Building a superpotential for the log-cosh potential in two dimensions, one function at a time

In the continuum in two dimensions, H = −∇² + V(r) (ħ = 1, mass ½), with V(r) = 3 ln(cosh(r)). Bound the lowest level E with m = 0 and with |m| = 1 by factorizing H. Errors are relative to the kinetic energy.

Bounds are rounded outwards (lower ones down, upper ones up). Errors come from the printed numbers, unless stated otherwise.

For m = 0 and any φ(r), let A = d/dr − 1/(2r) + φ. On reduced radial functions H = A†A + L, where L = V + φ′ + φ/r − φ², so E ≥ inf L (Barta), as A†A ≥ 0. If the solution of Au = 0 has a finite norm and energy, it gives the upper bound ⟨L⟩. Maximizing inf L is a convex problem. Of 32 candidate terms, each step adds the one that does best and can be rounded and proved in interval arithmetic, with near ties going to the shorter formula. A few of the others, picked by rank, are compared with it, using unrounded and uncertified optima. The tables give each step's bounds, L at a few radii, and the time to round and prove the lower bound. Errors are measured from the middle of the node count's interval.

1. Alone, r/√(4 + r²) leaves an error of 9.4%. Using r/(4 + r²) instead would make it 2.9 times as large, and using r e^(−0.25r²) instead would make it 3.7 times as large. With φ = 2.2r/√(4 + r²), L = 3 ln(cosh(r)) + 4.4/√(4 + r²) − 4.84r²/(4 + r²) − 2.2r²/(4 + r²)^(3/2) ≥ 2.101, tightest at r ≈ 0.92. Here u = √r exp(−2.2√(4 + r²)).
2. Adding r e^(−0.25r²) removes 94% of the error. That gain would be 90% as large with r/(4 + r²), under 1% with e^(−r) and under 1% with a constant. With φ = 3.04r/√(4 + r²) − 0.417r e^(−0.25r²), L = 3 ln(cosh(r)) + 6.08/√(4 + r²) − 9.2416r²/(4 + r²) − 3.04r²/(4 + r²)^(3/2) − 0.834e^(−0.25r²) + 0.2085r²e^(−0.25r²) + 2.53536r²e^(−0.25r²)/√(4 + r²) − 0.173889r²e^(−0.5r²) ≥ 2.1894, tightest at r ≈ 0.84 and 2.1. Here u = √r exp(−3.04√(4 + r²) − 0.834e^(−0.25r²)).
3. Adding r e^(−r²) removes 77% of the error. That gain would be 96% as large with r/√(1 + r²), under 1% with e^(−r) and under 1% with a constant. With φ = 2.99r/√(4 + r²) − 0.38065r e^(−0.25r²) − 0.0175r e^(−r²), φ′ = 11.96/(4 + r²)^(3/2) + 0.190325(r² − 2)e^(−0.25r²) + 0.0175(2r² − 1)e^(−r²) and L ≥ 2.1936, tightest at r ≈ 0.55 and 1.5.

A validated node count gives 2.1948442 < E < 2.1948443, with a kinetic energy near 0.998.
step | lower | error | upper | error | L(0.07) | L(0.4) | L(0.82) | L(1.4) | L(2) | time
1 | 2.101 | 9.4% | 2.208 | 1.3% | 2.199 | 2.163 | 2.105 | 2.212 | 2.722 | 30 ms
2 | 2.1894 | 0.55% | 2.194857 | 0.0013% | 2.2057 | 2.1982 | 2.1895 | 2.1979 | 2.1913 | 80 ms
3 | 2.1936 | 0.12% | 2.194879 | 0.0035% | 2.1937 | 2.1937 | 2.1937 | 2.1938 | 2.2007 | 0.2 s

Refitting without one term multiplies the final unrounded error by 180 (r/√(4 + r²)), 36 (r e^(−0.25r²)) and 4.7 (r e^(−r²)). At step 3 the dual optimum (uncertified), the lowest-energy distribution that these terms can't rule out, puts probabilities 0.72 and 0.28 at r ≈ 0.63 and 1.6. Its ⟨r⟩ ≈ 0.902 and ⟨V⟩ ≈ 1.20 compare with the true 0.884 and 1.20.

For |m| = 1, L = V + φ′ + 3φ/r − φ².

1. Alone, r/(25 + r²) leaves an error of 3.3%. Using r e^(−0.04r²) instead would make it about the same, and using r e^(−0.2r) instead would make it 2.0 times as large. With φ = 25.76r/(25 + r²), L = 3 ln(cosh(r)) + 103.04/(25 + r²) − 715.0976r²/(25 + r²)² ≥ 4.121, tightest at r ≈ 0 and 2.1. Here u = r^(3/2) (25 + r²)^(−12.88).
2. Adding r e^(−r²) removes 80% of the error. That gain would be 93% as large with r e^(−2r). With φ = 25.27r/(25 + r²) + 0.034r e^(−r²), L = 3 ln(cosh(r)) + 101.08/(25 + r²) − 689.1129r²/(25 + r²)² + 0.136e^(−r²) − 0.068r²e^(−r²) − 1.71836r²e^(−r²)/(25 + r²) − 0.001156r²e^(−2r²) ≥ 4.169, tightest at r ≈ 0.83 and 1.7. Here u = r^(3/2) (25 + r²)^(−12.635) exp(0.017e^(−r²)).
3. Adding r e^(−0.04r²) removes 66% of the error. That gain would be 49% as large with r/√(25 + r²). With φ = 54r/(25 + r²) + 0.04r e^(−r²) − 1.1483r e^(−0.04r²), φ′ = −54(5 + r)(r − 5)/(25 + r²)² + 0.04(1 − 2r²)e^(−r²) + 0.045932(2r² − 25)e^(−0.04r²) and L ≥ 4.1769, tightest at r ≈ 0.99 and 2.1.

A validated node count gives 4.1810347 < E < 4.1810348, with a kinetic energy near 1.83.
step | lower | error | upper | error | L(0.3) | L(0.85) | L(1.3) | L(1.9) | L(3) | time
1 | 4.121 | 3.3% | 4.18138 | 0.019% | 4.138 | 4.199 | 4.200 | 4.135 | 4.391 | 40 ms
2 | 4.169 | 0.66% | 4.18187 | 0.046% | 4.176 | 4.170 | 4.172 | 4.172 | 4.536 | 80 ms
3 | 4.1769 | 0.23% | 4.181047 | 0.00067% | 4.1996 | 4.1780 | 4.1799 | 4.1790 | 4.2366 | 0.1 s

At step 3 the dual optimum (uncertified), the lowest-energy distribution that these terms can't rule out, puts probabilities 0.654 and 0.346 at r ≈ 0.980 and 2.15. Its ⟨r⟩ ≈ 1.38 and ⟨V⟩ ≈ 2.35 compare with the true 1.39 and 2.35.

These factorizations alone put the excitation energy between 1.9820 and 1.9875.